Building a superpotential for a Green–Sellin–Zachor potential, one function at a time

In the continuum in three dimensions, H = −½∇² + V(r) in atomic units, with V(r) = −(1 + 5/(1 + 1.5(e^(2r) − 1)))/r. Bound the lowest level E with ℓ = 2 and with ℓ = 4 by factorizing H. Errors are relative to the binding energy.

Bounds are rounded outwards (lower ones down, upper ones up). Errors come from the printed numbers, unless stated otherwise.

For ℓ = 2 and any φ(r), let A = d/dr − 3/r + φ. On reduced radial functions H = ½A†A + L, where L = V + ½(φ′ + 6φ/r − φ²), so E ≥ inf L (Barta), as A†A ≥ 0. If the solution of Au = 0 has a finite norm and energy, it gives the upper bound ⟨L⟩. Maximizing inf L is a convex problem. Of 27 candidate terms, each step adds the one that does best and can be rounded and proved in interval arithmetic, with near ties going to the shorter formula. A few of the others, picked by rank, are compared with it, using unrounded and uncertified optima. The tables give each step's bounds, L at a few radii, and the time to round and prove the lower bound. Errors are measured from the middle of the node count's interval.

1. Alone, 1/√r leaves an error of 19%. Using 1/(2 + r) instead would make it 1.9 times as large, and using 1/r instead would make it 2.3 times as large. With φ = 1/√r, L = 2.75/r^(3/2) − 1.5/r − 5/(r(1.5e^(2r) − 0.5)) ≥ −0.0662, tightest at r ≈ 7.6. Here u = r³ exp(−2√r).
2. Adding 1/(2 + r) removes 92% of the error. That gain would be 97% as large with e^(−0.2r), 83% with r e^(−0.0025r²) and under 1% with 1/r. With φ = 2.4/√r − 5.15/(2 + r), L = 6.6/r^(3/2) − 3.88/r − 15.45/(r(2 + r)) + 12.36/(√r (2 + r)) − 10.68625/(2 + r)² − 5/(r(1.5e^(2r) − 0.5)) ≥ −0.05654, tightest at r ≈ 9.7. Here u = r³ (2 + r)^(5.15) exp(−4.8√r).
3. Adding r/√(2500 + r²) removes 88% of the error. That gain would be 99% as large with r/(2500 + r²), 74% with e^(−0.05r) and 15% with a constant. With φ = 2.03/√r − 4.102/(2 + r) + 0.1773r/√(2500 + r²), φ′ = −1.015/r^(3/2) + 4.102/(2 + r)² + 443.25/(2500 + r²)^(3/2) and L ≥ −0.05576, tightest at r ≈ 4.8, 12 and 43.
4. Adding r e^(−0.04r²) removes 64% of the error. That gain would be 59% as large with r e^(−0.5r). With φ = 2.1/√r − 4.35/(2 + r) + 0.1655r/√(2500 + r²) + 0.00215r e^(−0.04r²), φ′ = −1.05/r^(3/2) + 4.35/(2 + r)² + 413.75/(2500 + r²)^(3/2) + 0.000086(25 − 2r²)e^(−0.04r²) and L ≥ −0.055693, tightest at r ≈ 4.0, 7.7 and 14.
5. Adding r/√(4 + r²) removes 50% of the error. That gain would be 94% as large with r e^(−0.25r²). With φ = 1.9/√r − 3.885/(2 + r) + 0.1594r/√(2500 + r²) + 0.00151r e^(−0.04r²) + 0.026255r/√(4 + r²), φ′ = −0.95/r^(3/2) + 3.885/(2 + r)² + 398.5/(2500 + r²)^(3/2) + 0.0000604(25 − 2r²)e^(−0.04r²) + 0.10502/(4 + r²)^(3/2) and L ≥ −0.055674, tightest at r ≈ 4.1, 8.2, 14 and 38.

A validated node count gives −0.0556547024 < E < −0.0556547023.
step | lower | error | upper | error | L(3) | L(6.5) | L(10) | L(15) | L(20) | time
1 | −0.0662 | 19% | −0.0516 | 7.3% | 0.0265 | −0.0648 | −0.0630 | −0.0527 | −0.0443 | 10 ms
2 | −0.05654 | 1.6% | −0.055573 | 0.15% | −0.05616 | −0.05585 | −0.05654 | −0.05490 | −0.05178 | 40 ms
3 | −0.05576 | 0.19% | −0.0556533 | 0.0025% | −0.05332 | −0.05566 | −0.05574 | −0.05570 | −0.05557 | 0.1 s
4 | −0.055693 | 0.069% | −0.05565437 | 0.00060% | −0.055092 | −0.055674 | −0.055668 | −0.055690 | −0.055603 | 0.1 s
5 | −0.055674 | 0.035% | −0.055654650 | 0.000094% | −0.055274 | −0.055652 | −0.055666 | −0.055669 | −0.055617 | 0.2 s

Refitting without one term multiplies the final unrounded error by 290 (1/√r), 83 (1/(2 + r)), 45 (r/√(2500 + r²)), 3.9 (r e^(−0.04r²)) and 2.0 (r/√(4 + r²)). At step 5 the dual optimum (uncertified), the lowest-energy distribution that these terms can't rule out, puts probabilities 0.0004, 0.0851, 0.4835, 0.4192 and 0.0118 at r ≈ 1.14, 4.04, 8.11, 13.8 and 37.9. Its ⟨r⟩ ≈ 10.5 and ⟨V⟩ ≈ −0.112 compare with the true 10.5 and −0.112.

For ℓ = 4, L = V + ½(φ′ + 10φ/r − φ²).

1. Alone, 1/√r leaves an error of 11%. Using 1/(5 + r) instead would make it 1.7 times as large, and using 1/r instead would make it 2.2 times as large. With φ = 1/√r, L = 4.75/r^(3/2) − 1.5/r − 5/(r(1.5e^(2r) − 0.5)) ≥ −0.0222, tightest at r ≈ 23. Here u = r⁵ exp(−2√r).
2. Adding r/√(400 + r²) removes 97% of the error. That gain would be 99% as large with r e^(−0.02r). With φ = 0.45/√r + 0.1408r/√(400 + r²), L = 2.1375/r^(3/2) − 1.10125/r + 0.7744/√(400 + r²) − 0.06336√r/√(400 + r²) − 0.00991232r²/(400 + r²) − 0.0704r²/(400 + r²)^(3/2) − 5/(r(1.5e^(2r) − 0.5)) ≥ −0.020062, tightest at r ≈ 29. Here u = r⁵ exp(−0.9√r − 0.1408√(400 + r²)).
3. Adding r/√(10000 + r²) removes 52% of the error. That gain would be 87% as large with r/(10000 + r²). With φ = 0.48/√r + 0.119r/√(400 + r²) + 0.0478r/√(10000 + r²), φ′ = −0.24/r^(3/2) + 47.6/(400 + r²)^(3/2) + 478/(10000 + r²)^(3/2) and L ≥ −0.02003, tightest at r ≈ 18 and 34.

A validated node count gives −0.02000001 < E < −0.02000000.
step | lower | error | upper | error | L(10) | L(19) | L(27) | L(36) | L(50) | time
1 | −0.0222 | 11% | −0.01904 | 4.8% | 0.0002 | −0.0216 | −0.0217 | −0.0197 | −0.0166 | 10 ms
2 | −0.020062 | 0.31% | −0.0199985 | 0.0075% | −0.019472 | −0.020004 | −0.020056 | −0.020002 | −0.019591 | 50 ms
3 | −0.02003 | 0.15% | −0.0199989 | 0.0055% | −0.01855 | −0.020026 | −0.020020 | −0.020029 | −0.019991 | 70 ms

At step 3 the dual optimum (uncertified), the lowest-energy distribution that these terms can't rule out, puts probabilities 0.373 and 0.627 at r ≈ 17.5 and 33.3. Its ⟨r⟩ ≈ 27.4 and ⟨V⟩ ≈ −0.0401 compare with the true 27.5 and −0.0400.

These factorizations alone put the excitation energy between 0.035624 and 0.035676.